A moment bootstrap for the t–J model on the edge-centred cubic lattice at n = 1/2

Spin-½ electrons move on an infinite three-dimensional lattice with sites A, B, C and D in each cell, and the operators c are projected so that no site is doubly occupied. Each cell's bonds, with the far end's cell offset in brackets, are A–B, A–C, A–D, B–A(1,0,0), C–A(0,1,0), D–A(0,0,1). Coordination numbers are 6 for A, and 2 for B, C and D.

  H = Σ_bonds [−t T_ij + J(S_i·S_j − (1/4) n_i n_j)],

with T_ij = Σ_σ (c†_iσ c_jσ + h.c.), n_i = n_i↑ + n_i↓ and S_i the spin at i. Here t = 1 and J = 0.4. There are n = 1/2 electrons per site, or 2 per cell, and e is the ground-state energy per site. Which families of operators raise the lower bound on e most?

Bounds on e are rounded outwards (lower ones down, upper ones up), and a tiny safety margin can shift even round values. Gaps and percentages come from the rounded bounds.

For any operators O_a, the matrix ⟨O_a† O_b⟩ is positive semidefinite. The expectation values (moments) of a ground state averaged over the symmetries of H obey this. So the least energy of all symmetric moments that do, and that have the given density, is a lower bound, which a sum of squares certifies. Sites are named by position, so B100 is site B of cell (1,0,0). The equations of motion
  [c↑(A111), H] = −[c↑(B011) + c↑(C101) + c↑(D110) + c↑(B111) + c↑(C111) + c↑(D111)] − 0.1 [n(B011) + n(C101) + n(D110) + n(B111) + n(C111) + n(D111)] c↑(A111) + 0.2([S(B011) + S(C101) + S(D110) + S(B111) + S(C111) + S(D111)]·σ c(A111))↑ + 0.5 n(A111) [c↑(B011) + c↑(C101) + c↑(D110) + c↑(B111) + c↑(C111) + c↑(D111)] − (S(A111)·σ [c(B011) + c(C101) + c(D110) + c(B111) + c(C111) + c(D111)])↑,
  [c↑(B000), H] = −[c↑(A000) + c↑(A100)] − 0.1 [n(A000) + n(A100)] c↑(B000) + 0.2([S(A000) + S(A100)]·σ c(B000))↑ + 0.5 n(B000) [c↑(A000) + c↑(A100)] − (S(B000)·σ [c(A000) + c(A100)])↑
suggest which O to try, with σ the Pauli matrices.

Positive density matrices on single bonds, kept throughout, give e ≥ −1.5001. At that optimum the amplitudes g = ⟨c†_i↑ c_j↑⟩ around site A have Σg² = 6 × 0.250² ≈ 0.375, above Pauli's limit ⟨n↑⟩(1 − ⟨n↑⟩) = 0.250 × 0.750 ≈ 0.188. Operators are taken from windows: those of radius 0 to 3, counted in bonds, around the sites A000 B000 C000 D000 hold 4, 10, 28 and 55 sites. Taking as O every c_i and c†_i in the largest window gives −1.0121. That optimum has Σg² = 6 × 0.1444² ≈ 0.125. The site is empty, spin up or spin down with probabilities 0.365, 0.3175 and 0.3175, and Cauchy–Schwarz limits Σg² to 0.365 × 0.3175 ≈ 0.116, so no state has these moments. With windows of radius 0, 1, 2 and 3 this bound is −1.3250, −1.0287, −1.0152 and −1.0121.

Upper bounds come from trial states. Uncorrelated sites, filled at random, have energy −0.0375. A Fermi sea with one fixed spin direction on each site (a net spin of 0.25 per site) gives e ≤ −0.5965. Separate rods holding 5/6 of the bonds, in matrix-product states of bond dimension 120, give e ≤ −0.6776. A gap is the distance from a lower bound to −0.6776, relative to the energy −0.0375 + 0.6776 = 0.6401 gained over the uncorrelated sites.

Each round now tries every remaining family and keeps the best. One-site operators fill the window of radius 3, and the others that of radius 2, which has 27 bonds. Here a pair i, j is a bond; a triple i, j, k is any three connected sites; l is two bonds from i; ñ_i = n_i − 2/3. Adjoints and all spin components are included. The 5-site ρ is the density matrix of the sites B010 C100 A110 B110 C110. A ground state also has ⟨[H, O]⟩ = 0, which is tried for number-conserving O of low degree whose equation needs no new moments. Trials above a size limit were skipped. Each entry is the rise of the rounded lower bound, in percent of the distance 0.3345 from −1.0121 to the upper bound, and 0 stands for anything under 0.05.
family | new moments at first | round 1 | round 2 | round 3
{n_i, S_i, c†_i c_j} | 250 | 18.9 | 0.1 | 0
c_i c_j | 46 | 0 | 0 | 0
ñ_i c_j | 163 | 31.8 | 0.4 | kept
S_i c_j | 235 | 64.9 | kept | kept
S_i S_j | 66 | 3.9 | 0 | 0
c_i c_j c_k | 473 | 0 | 0 | 0.1
c_i c_l | 214 | 0 | 0 | 0.1
ñ_i c_l | 543 | 0 | 0.1 | not tried
S_i c_l | 884 | 0 | not tried | not tried
S_i S_l | 307 | 0 | 0 | 0
5-site ρ | 111 | 35.9 | 0.3 | 0.3
⟨[H, O]⟩ = 0 | 0 | no equations | no equations | 0
Most of what 5-site ρ offered in round 1 is also supplied by S_i c_j. Most of what ñ_i c_j offered in round 1 is also supplied by S_i c_j.

In the ladder each row adds to those above it. The last columns are some uncertified means at one optimum. Sums and limits use their unrounded values.
added | moments | largest matrix | seconds for this solve alone | lower bound | gap | T_ij | S_i·S_j | n_i n_j | Σg² | its Cauchy–Schwarz limit
bonds only | 5 | 2 | <0.1 | −1.5001 | 128% | 1.000 | 0.000 | 0.000 | 0.375 | 0.125
c_i | 43 | 55 | <0.1 | −1.0121 | 52% | 0.578 | −0.182 | 0.242 | 0.125 | 0.116
S_i c_j | 278 | 109 | 0.9 | −0.7950 | 18% | 0.472 | −0.084 | 0.240 | 0.084 | 0.123
ñ_i c_j | 557 | 163 | 3 | −0.7937 | 18% | 0.473 | −0.084 | 0.226 | 0.084 | 0.123
5-site ρ | 650 | 163 | 4 | −0.7927 | 18% | 0.476 | −0.075 | 0.228 | 0.085 | 0.123

From the bound −0.7927 after round 3, leaving out c_i costs 0.0509; S_i c_j costs 0.0399; ñ_i c_j costs 0.0014; 5-site ρ costs 0.0010.

The gap 0.1151 of the best bound splits among the terms of H by the difference of their uncertified means:
term | coefficient per site | mean in the bound | in the best trial state | part of the gap
T_ij | −1.5 | 0.4755 | 0.4005 | 0.113
S_i·S_j | 0.6 | −0.0754 | −0.0684 | 0.004
n_i n_j | −0.15 | 0.2278 | 0.2392 | −0.002

Result: −0.7927 ≤ e ≤ −0.6776, a gap of 18%. The best mean-field energy found, −0.5965, is too high by 0.0811 to 0.1962.